Sturmian bounds for H₅⁴⁺ as an uneven chain

Nuclei 1–5, each of charge 1, are fixed on the z axis at 0, 1.2, 2.4, 4.2 and 6.6. An electron in ℝ³, at distances r₁, …, r₅ from them, has H = −½Δ − 1/r₁ − … − 1/r₅ in atomic units. We enclose its ground energy E.

Bounds are rounded outwards (lower ones down, upper ones up), and the ratios Mv/v up for E's lower bound and down for its upper one. Gaps and percentages of −E come from the printed bounds.

The point group is C∞v, and no two sites are equivalent. The table gives the distances Rᵢⱼ, the potential of the other charges Zⱼ, and ⟨H⟩ (rounded up) in each nucleus's own 1s orbital. Distances, overlaps and matrices are shown rounded, but used unrounded.
site | to 1 | to 2 | to 3 | to 4 | to 5 | Σ Zⱼ/Rᵢⱼ | 1s energy
1 | 0 | 1.2 | 2.4 | 4.2 | 6.6 | 1.64 | −1.96
2 | 1.2 | 0 | 1.2 | 3 | 5.4 | 2.19 | −2.34
3 | 2.4 | 1.2 | 0 | 1.8 | 4.2 | 2.04 | −2.32
4 | 4.2 | 3 | 1.8 | 0 | 2.4 | 1.54 | −1.98
5 | 6.6 | 5.4 | 4.2 | 2.4 | 0 | 0.991 | −1.47
Site 2 gives E ≤ −2.34, and merging all 5 units of charge gives E ≥ −12.5.

In the inner product of −½Δ + k²/2, k/rᵢ = Σₙ Pᵢₙ/n, where Pᵢₙ projects on the n² Sturmians of shell n about site i (hydrogen orbitals, all with exponent k). So H ≥ −k²/2 exactly when K = Σ ZᵢPᵢₙ/n is at most k (Birman–Schwinger). Past shell N, replacing 1/n by 1/(N+1) raises K and gives a lower bound on E, while replacing it by 0 gives an upper bound. As Σₙ Pᵢₙ = 1, either leaves a finite matrix.

For N = 1, K ≤ 2.5 + ½Σ ZᵢPᵢ₁, and that sum's nonzero eigenvalues are those of Mᵢⱼ = S(Rᵢⱼ)Zⱼ, with the overlap S(R) = (1+kR)e^(−kR). For a positive v, the top one lies between the least and greatest (Mv)ᵢ/vᵢ (Collatz–Wielandt). At k = 3.1, S(1.2) = 0.114, S(1.8) = 0.025, S(2.4) = 0.0050, S(3) = 0.00094 and the rest are under 0.0005. Here are M and a v:
M | 1 | 2 | 3 | 4 | 5 | v | Mv/v
1 | 1 | 0.114 | 0.005 | <0.001 | <0.001 | 2 | 1.177
2 | 0.114 | 1 | 0.114 | 0.001 | <0.001 | 3 | 1.153
3 | 0.005 | 0.114 | 1 | 0.025 | <0.001 | 2 | 1.189
4 | <0.001 | 0.001 | 0.025 | 1 | 0.005 | 1 | 1.058
5 | <0.001 | <0.001 | <0.001 | 0.005 | 1 | 1 | 1.006
So K ≤ 2.5 + 1.189/2 ≤ 3.1, and E ≥ −4.805.
For the upper bound, K ≥ Σ ZᵢPᵢ₁. At k = 1.65, S(1.2) = 0.411, S(1.8) = 0.204, S(2.4) = 0.095, S(3) = 0.042, S(4.2) = 0.0078, S(5.4) = 0.0013 and the rest are under 0.0005. Here are M and a v:
M | 1 | 2 | 3 | 4 | 5 | v | Mv/v
1 | 1 | 0.411 | 0.095 | 0.008 | <0.001 | 13 | 1.682
2 | 0.411 | 1 | 0.411 | 0.042 | 0.001 | 18 | 1.654
3 | 0.095 | 0.411 | 1 | 0.204 | 0.008 | 15 | 1.657
4 | 0.008 | 0.042 | 0.204 | 1 | 0.095 | 6 | 1.668
5 | <0.001 | 0.001 | 0.008 | 0.095 | 1 | 1 | 1.710
So K reaches 1.654 ≥ 1.65, and E ≤ −1.36125.

More shells, with k tuned, give these bounds in interval arithmetic. Only functions invariant under C∞v are needed, as the ground state is positive.
N | functions | tail 5/(N+1) | lower | upper | gap/(−E) | time
1 | 5 | 5/2 | −4.76 | −1.37 | 130% | 20 ms
2 | 15 | 5/3 | −3.34 | −1.83 | 58% | 20 ms
3 | 30 | 5/4 | −2.94 | −2.14 | 31% | 20 ms
4 | 50 | 1 | −2.78 | −2.30 | 18% | 20 ms
6 | 105 | 5/7 | −2.66 | −2.47 | 7.3% | 30 ms
8 | 180 | 5/9 | −2.627 | −2.558 | 2.6% | 50 ms
12 | 390 | 5/13 | −2.614 | −2.598 | 0.61% | 0.1 s
16 | 680 | 5/17 | −2.6112 | −2.6053 | 0.23% | 0.3 s
20 | 1050 | 5/21 | −2.6103 | −2.6073 | 0.12% | 0.9 s
From N = 12 to 20 the gap falls like N^−3.3. The upper bound passes site 2's −2.34 by N = 6. An uncertified Ritz calculation in 251 Gaussians gives −2.6092.

A cut only misprices the weight beyond it. Here, uncertified, are the N = 20 trial state's weights ⟨Pᵢₙ⟩ in percent, the Gaussians' ⟨1/rᵢ⟩ = −∂E/∂Zᵢ, and the same derivative of the N = 2 lower bound.
site | n=1 | 2 | 3 | 4 | 5 | 6 | 7 | 8 | 9 | n>9 | ⟨1/rᵢ⟩ | at N=2
1 | 14.7 | 27.4 | 30.2 | 16.2 | 5.9 | 2.3 | 1.0 | 0.6 | 0.3 | 1.4 | 0.686 | 1.14
2 | 57.6 | 28.2 | 11.0 | 1.2 | 0.9 | 0.3 | 0.2 | 0.1 | 0.1 | 0.4 | 1.17 | 1.67
3 | 43.7 | 32.2 | 17.0 | 3.6 | 1.8 | 0.5 | 0.3 | 0.2 | 0.1 | 0.6 | 1.03 | 1.19
4 | 3.0 | 8.5 | 20.9 | 27.9 | 19.4 | 8.9 | 4.1 | 2.3 | 1.3 | 3.7 | 0.428 | 0.716
5 | <0.1 | 0.1 | 0.6 | 2.7 | 7.9 | 15.7 | 21.1 | 18.0 | 10.8 | 23.1 | 0.207 | 0.700
So ⟨−½Δ⟩ ≈ −2.609 + 0.686 + 1.17 + 1.03 + 0.428 + 0.207 ≈ 0.91. Cutting only some sites from 16 shells to 2 drops the lower bound from −2.612 to −2.951 for {5} (13% of −E), −2.781 for {4} (6.5%), −2.677 for {1} (2.5%), −2.630 for {3} (0.69%) and −2.621 for {2} (0.35%).

Multiplying every length by t, at N = 16, with the nuclear repulsion U ≥ 4.201/t:
t | E | gap/(−E) | E + U at least
0.25 | [−5.8867, −5.8850] | 0.029% | 10.9
0.5 | [−4.0160, −4.0131] | 0.072% | 4.38
0.75 | [−3.1366, −3.1323] | 0.14% | 2.46
1 | [−2.6112, −2.6053] | 0.23% | 1.58
1.25 | [−2.2572, −2.2493] | 0.35% | 1.10
1.5 | [−2.001, −1.990] | 0.55% | 0.799
2 | [−1.653, −1.636] | 1.0% | 0.447
E rises with t (Lieb–Simon), so each row's lower bound holds out to the next, starting from −12.5 at t = 0. That keeps E + U above hydrogen's −0.5 for all t ≤ 2.